A bulk donor with uniaxial chiral spin–orbit coupling

In effective atomic units, H = ½p² + 0.4(σ_xp_x + σ_yp_y) + σ_zp_z − 1/r, with Pauli matrices σ. Enclose E, the lowest level with J_z = L_z + σ_z/2 = 1/2, in the 3D continuum.

Bounds are rounded outwards (lower ones down, upper ones up). Gaps and percentages come from the printed numbers.

Without the attraction, H₀ has the lowest band ½p² − √((0.4p_x)² + (0.4p_y)² + p_z²). Its minimum is at |p| = 1, where the energy is E₀ = −1²/2 = −0.5.

Absorbing the coupling into a matrix gauge field costs at most (0.16 + 0.16 + 1)/2, so the diamagnetic inequality gives E ≥ −0.5 − 0.66 = −1.16. Giving 0.245p² to the attraction puts its lowest level in this sector, n = 1, at −0.5/0.49. Then the band of H₀ − 0.245p² starts at −1²/1.02 = −50/51. Together, E ≥ −2.0009. From above, the trial function e^(−λr) with nℓ, m, spin = 1s, 0, ↑ has ⟨H⟩ = 0.5λ² − λ, and λ = 1 gives E ≤ −0.5.

To prove E ≥ ε, show that H − ε has no negative eigenvalue. For a share t of the kinetic energy, write H − ε = [t(p² + λ²)/2 − 1/r] + W. The bracket is diagonal in the Sturmians, which are Coulomb functions with the common exponent λ and ⟨1/r⟩ = 1, here times i^ℓ. Its entries are tλn − 1, with n = radial nodes + ℓ + 1, so only the first few are negative. If W ≥ 0, then W ≥ WP(PWP)⁻¹PW for any projector P (Aronszajn), and with P on a few Sturmians that leaves a finite matrix. For one function φ, with w = ⟨s, Wφ⟩ on each Sturmian s, the determinant changes sign, so that one negative eigenvalue is lifted, if ⟨φ, Wφ⟩ + Σw²/(tλn − 1) < 0. Sturmians left out of a table have w = 0.

Take t = 0.37, λ = 1.8 and ε = −1.4. Then the band of H₀ − 0.185p² starts at −1²/1.26 = −50/63. That is at least ε + tλ²/2 = −0.8006, so W ≥ 0. For the single Sturmian φ with nℓ, m, spin = 1s, 0, ↑,
  Wφ = [1.134/r − 0.22 + 0.4(σ_xp_x + σ_yp_y) + σ_zp_z]φ.
The table has each operator's element between s and φ at λ = 1. By scaling, w is their sum with the weights −0.22/1.8 ≈ −0.12222, 0.4 and 1, plus 1.134 for s = φ.
s (nℓ, m, spin) | overlap | σ_xp_x + σ_yp_y | σ_zp_z | w | tλn − 1 | w²/(tλn − 1)
1s, 0, ↑ | 1 | 0 | 0 | 1.012 | −0.334 | −3.066
2s, 0, ↑ | −√2/2 | 0 | 0 | 0.08642 | 0.332 | 0.02250
2p, 1, ↓ | 0 | −1 | 0 | −0.4000 | 0.332 | 0.4819
2p, 0, ↑ | 0 | 0 | √2/2 | 0.7071 | 0.332 | 1.506
The last column and ⟨φ, Wφ⟩ = 1.012 add up to −0.044 < 0. That lifts the bracket's only negative entry, so E ≥ −1.4.

A mixture φ = Σ c·s does better, at t = 0.34, λ = 1.5 and ε = −1.175. Then the band of H₀ − 0.17p² starts at −1²/1.32 = −25/33. That covers ε + tλ²/2 = −0.7925. With ⟨X⟩ for ⟨s, Xφ⟩ at λ = 1.5,
  w = ⟨s, Wφ⟩ = 0.99·n·c + 0.05⟨1⟩ + 0.4⟨σ_xp_x + σ_yp_y⟩ + ⟨σ_zp_z⟩.
s (nℓ, m, spin) | c | ⟨1⟩ | ⟨σ_xp_x + σ_yp_y⟩ | ⟨σ_zp_z⟩ | w | tλn − 1 | w²/(tλn − 1)
1s, 0, ↑ | 15 | 10.0000 | −3.00000 | −3.53553 | 10.6145 | −0.49 | −229.934
2s, 0, ↑ | 0 | −7.07107 | 0 | 0 | −0.353554 | 0.02 | 6.25002
2p, 1, ↓ | 3 | 4.00000 | −15.0000 | 0 | 0.140000 | 0.02 | 0.9800
2p, 0, ↑ | −5 | −6.6666667 | 0 | 10.606602 | 0.373269 | 0.02 | 6.96649
3s, 0, ↑ | 0 | 0 | 1.73205 | 2.04124 | 2.73406 | 0.53 | 14.1039
3p, 1, ↓ | 0 | −2.00000 | 0 | 0 | −0.100000 | 0.53 | 0.01887
3p, 0, ↑ | 0 | 3.33333 | 0 | 0 | 0.166667 | 0.53 | 0.05241
3d, 1, ↓ | 0 | 0 | 7.07107 | −3.00000 | −0.171572 | 0.53 | 0.05554
3d, 0, ↑ | 0 | 0 | 2.44949 | −5.77350 | −4.79370 | 0.53 | 43.3577
Here Σ cw = 157.8 and the last column sums to −158.1. Their total is negative, so E ≥ −1.175.

Now P takes all Sturmians with n ≤ N. The upper bound is Rayleigh–Ritz's in the same shells, with its own λ, and both are checked in interval arithmetic.
N | functions | λ | t | lower | upper | gap/binding | seconds, given λ
1 | 1 | 1.6 | 0.42 | −1.40 | −0.50 | 1.6 | 0.008
2 | 4 | 1.5 | 0.34 | −1.16 | −0.94 | 0.40 | 0.008
3 | 9 | 1.5 | 0.31 | −1.077 | −1.021 | 0.10 | 0.008
5 | 25 | 1.5 | 0.299 | −1.0514 | −1.0487 | 0.0049 | 0.01
7 | 49 | 1.5 | 0.299 | −1.050276 | −1.050175 | 1.8e-4 | 0.02
10 | 100 | 1.5 | 0.299 | −1.05023804 | −1.05023743 | 1.1e-6 | 0.03
14 | 196 | 1.5 | 0.29 | −1.05023782502 | −1.05023782438 | 1.2e-9 | 0.04
The binding energy obeys 0.55023782438 ≤ E₀ − E ≤ 0.55023782502, and relative gaps use its lower end. The earlier lower bounds fall short of the best upper one by 20% (diamagnetic inequality), 173% (shared kinetic energy), 64% (one-function projection) and 23% (mixture).

Perturbation theory from −1/2 adds −0.66 (ℓ = 1) at second order. Its total, −1.160, is below the best lower bound by 20% of the binding energy.

Keeping only the lowest angular momenta, at N = 7 and the same λ, with t searched afresh:
max ℓ | its weight in ψ at N = 14 (uncertified) | lower | upper
0 | 0.5474 | −1.39 | −0.49
1 | 0.3443 | −1.141 | −0.964
2 | 0.0829 | −1.074 | −1.028
3 | 0.0208 | −1.0541 | −1.0462
4 | 0.0037 | −1.05093 | −1.04934

The best Ritz function's moments (uncertified), with the first trial's in brackets, are ⟨1/r⟩ ≈ 1.07 (1.00), ⟨r⟩ ≈ 1.38 (1.50), ⟨σ_xp_x + σ_yp_y⟩ ≈ −0.269 (0), ⟨σ_zp_z⟩ ≈ −0.920 (0) and ⟨σ_z⟩ ≈ 0.929 (1.00).

Other levels, bounded the same way:
sector | level | lower | upper | level − E ≥ | ≤
J_z = 3/2 | 1 | −0.64358 | −0.64356 | 0.40665 | 0.40668
J_z = 5/2 | 1 | −0.56509 | −0.56427 | 0.48514 | 0.48597

The sector's lowest level of H + g(σ_xp_x + σ_yp_y) is concave in g, and its slope is the mean ⟨σ_xp_x + σ_yp_y⟩. So the chords between lower bounds at ±g and E ≤ −1.05023782438 enclose that mean.
g | lower at g | lower at −g | mean ≥ | ≤
0.1 | −1.08165055257 | −1.02737486033 | −0.315 | −0.228
0.01 | −1.05297241878 | −1.04758851126 | −0.2735 | −0.2649
0.001 | −1.05050742486 | −1.04996907796 | −0.26961 | −0.26874